Beyond T2 with three-electron density matrices: TiH₄, (6e, 8o)

The model geometry is Td, with these bond lengths in Å: each Ti–H 1.71. H is the Coulomb Hamiltonian of 6 electrons in the 8 natural orbitals of a ¹A₁ CASSCF/cc-pVDZ solution, with 10 inner orbitals (6 a₁, 2 b₁, 2 b₂) kept full. This finite model is defined by its integrals in double precision, and its lower bounds say nothing about the continuum.

Orbitals (C2v labels; main atomic weights; outer means beyond the valence shells):
1 (b₂): σ(Ti–H3, Ti–H4); H3/H4 1s 65%, Ti 3d 33%
2 (a₁): σ(Ti–H); H1/H2 1s 34%, Ti 3d 33%, H3/H4 1s 31%
3 (b₁): σ(Ti–H1, Ti–H2); H1/H2 1s 65%, Ti 3d 33%
4 (a₁): σ*(Ti–H); Ti 3d 58%, H1/H2 1s 17%
5 (b₁): σ*(Ti–H1, Ti–H2); Ti 3d 58%, H1/H2 1s 33%
6 (b₂): σ*(Ti–H3, Ti–H4); Ti 3d 58%, H3/H4 1s 33%
7 (a₁): σ*(Ti–H); Ti 4s 79%, H3/H4 1s 10%
8 (a₂): outer

The determinant Φ with occupations |22200000⟩ lies at −850.5988 hartree. E is H's lowest singlet eigenvalue, in millihartree (mEh) from there, and −E will be called the correlation energy. How much of the gap that the two-electron conditions leave do the four three-electron conditions close, and which of them matter?

Energy bounds are rounded outwards (lower ones down, upper ones up). The gaps and percentages that follow come from the printed numbers, except the last sentence's shares, which are rounded to add up to 100%.

⟨H⟩ is linear in the one- and two-electron density matrices (the moments), so its minimum under conditions that every state obeys is a lower bound, here certified in interval arithmetic. The minimizing moments are called the optimum. With annihilators a, occupations n = a†a and their total N, ⟨B†B⟩ ≥ 0 for any linear combination B of monomials aa (D), a†a† (Q) or a†a (G). For aaa (T1) or a†aa (T2), the three-electron terms cancel in ⟨B†B + BB†⟩ ≥ 0. The moments are spin-invariant, and obey the sum rules ⟨X(N − 6)⟩ = ⟨XS_z⟩ = 0 for X = 1 or a†a.

Full CI (318 ¹A₁ functions) gives a state Ψ with the leading weights |22200000⟩ 0.907, |21111000⟩ 0.016, |11210100⟩ 0.015, |02200200⟩ 0.013, |22002000⟩ 0.013, |20220000⟩ 0.0071. Ψ proves E ≤ −90.5775 and is numerically exact, so a lower bound's gap to that is its own slack. With two-electron moments alone:
conditions | E ≥ | gap | gap over −E | seconds
DQG | −97.98 | 7.4025 | 8.2% | 0.2
DQG+T1 | −95.34 | 4.7625 | 5.3% | 0.4
DQG+T1+T2 | −91.216 | 0.6385 | 0.70% | 2.5

T1 and T2 each ask only that a sum of two squares be positive. With three-electron moments as further unknowns, each square can be held positive alone: ⟨B†B⟩ ≥ 0 for B of type aaa (D3) and a†a†a† (Q3), which add up to T1, and a†aa (E3) and a†a†a (F3), which add up to T2. The sum rules, now also with X = a†a†aa, tie the 20 electron triples to the 15 pairs. The unknowns grow from 319 to 4,361, and the new conditions are matrices of these sizes, by spatial symmetry.
operators | a₁ | a₂ | b₁ | b₂
D3, Q3, spin 1/2 | 43 | 41 | 42 | 42
D3, Q3, spin 3/2 | 11 | 17 | 14 | 14
E3, F3, spin 1/2 | 132 | 124 | 128 | 128
E3, F3, spin 3/2 | 54 | 58 | 56 | 56

Each line below adds some of them to DQG+T1+T2. An eigenvalue is the least value of a condition's mean square over B with coefficients of norm 1, and the last column has those below −10⁻⁵ of the conditions left out, at the optimum found. That optimum is uncertified. Its three-electron moments do not enter ⟨H⟩ and need not be unique, so one violated inequality can sometimes be mended at no cost, even where the whole condition cannot.
added | E ≥ | gap over −E | share of the DQG+T1+T2 gap closed | seconds | eigenvalues
D3 and Q3 | −91.216 | 0.70% | 0% | 53 | E3 −0.0045, F3 −0.0044
E3 | −90.6785 | 0.11% | 84% | 60 | D3 −0.00002, Q3 −0.00009, F3 −0.00024
F3 | −90.928 | 0.39% | 45% | 60 | D3 −0.0017, Q3 −0.00001, E3 −0.0027
E3 and F3 | −90.6184 | 0.045% | 94% | 83 | D3 −0.00002
all four | −90.6137 | 0.040% | 94% | 92 | –

With D3 and Q3, the optimum violates E3, for example on orbitals 1 [σ(Ti–H3, Ti–H4)], 2 [σ(Ti–H)] and 8 [outer]. Take B₁ = a†₂↓a₈↑a₁↑ and B₂ = a†₁↓a₈↑a₂↑.
rounded mean of | Ψ | optimum
B₁†B₁ = n₁↑(1−n₂↓)n₈↑ = n₁↑n₈↑ − n₁↑n₂↓n₈↑ | 0.00008 | 0.00014
B₂†B₂ = (1−n₁↓)n₂↑n₈↑ | 0.00003 | 0.00004
B₁†B₂ = −n₈↑a†₁↑a†₁↓a₂↓a₂↑ | −0.00001 | −0.00020
In the last column the cross term's size exceeds the Cauchy–Schwarz limit √(0.00014×0.00004) = 0.00007. For B = B₁ + B₂, ⟨B†B⟩ = 0.00014 + 0.00004 − 2×0.00020 = −0.00022, against 0.00009 in Ψ. T2 lets this pass, because the optimum's ⟨BB†⟩ is about 0.031, which makes up for it. Imposing this 2×2 block alone gains next to nothing.

With F3, the optimum violates E3, for example on orbitals 5 [σ*(Ti–H1, Ti–H2)], 6 [σ*(Ti–H3, Ti–H4)] and 7 [σ*(Ti–H)]. Take B₁ = a†₅↓a₇↑a₆↑ and B₂ = a†₆↓a₇↑a₅↑.
rounded mean of | Ψ | optimum
B₁†B₁ = (1−n₅↓)n₆↑n₇↑ = n₆↑n₇↑ − n₅↓n₆↑n₇↑ | 0.0002 | 0.0000
B₂†B₂ = n₅↑(1−n₆↓)n₇↑ | 0.0002 | −0.0002
B₁†B₂ = −n₇↑a†₆↑a†₆↓a₅↓a₅↑ | 0.0000 | −0.0008
The last column's −0.0002 for B₂ is already impossible, and the cross term makes it worse. For B = B₁ + B₂, ⟨B†B⟩ = 0.0000 − 0.0002 − 2×0.0008 = −0.0018, against 0.0004 in Ψ. T2 lets this pass, because the optimum's ⟨BB†⟩ is about 0.050, which makes up for it. Imposing this 2×2 block alone gains next to nothing.

The optima can be compared with Ψ. In this selection, n with no arrow counts both spins, and S is an orbital's spin.
rounded mean of | Ψ | all four | DQG+T1+T2 | DQG
n₁ | 1.936 | 1.936 | 1.935 | 1.924
n₂ | 1.936 | 1.936 | 1.934 | 1.924
n₃ | 1.935 | 1.935 | 1.933 | 1.924
n₄, n₅, n₆ | 0.059 | 0.059 | 0.060 | 0.069
n₇ | 0.015 | 0.015 | 0.016 | 0.020
n₈ | 0.001 | 0.001 | 0.002 | 0.002
a†₆↑a†₆↓a₁↓a₁↑ | −0.114 | −0.114 | −0.115 | −0.125
a†₅↑a†₅↓a₃↓a₃↑ | −0.113 | −0.113 | −0.114 | −0.123
a†₄↑a†₄↓a₂↓a₂↑ | −0.084 | −0.084 | −0.084 | −0.121
S₂·S₄ | −0.014 | −0.014 | −0.014 | −0.011
S₂·S₃ | −0.012 | −0.012 | −0.013 | −0.012

So −90.6137 ≤ E ≤ −90.5775. The three-electron conditions divide the gap by about 0.6385/0.0362 = 18, for 37 times the run time. What is left is the sum of the certificate's squares in Ψ. In the one found, before rounding, E3 holds 58%, F3 holds 35% and D3 holds 7%.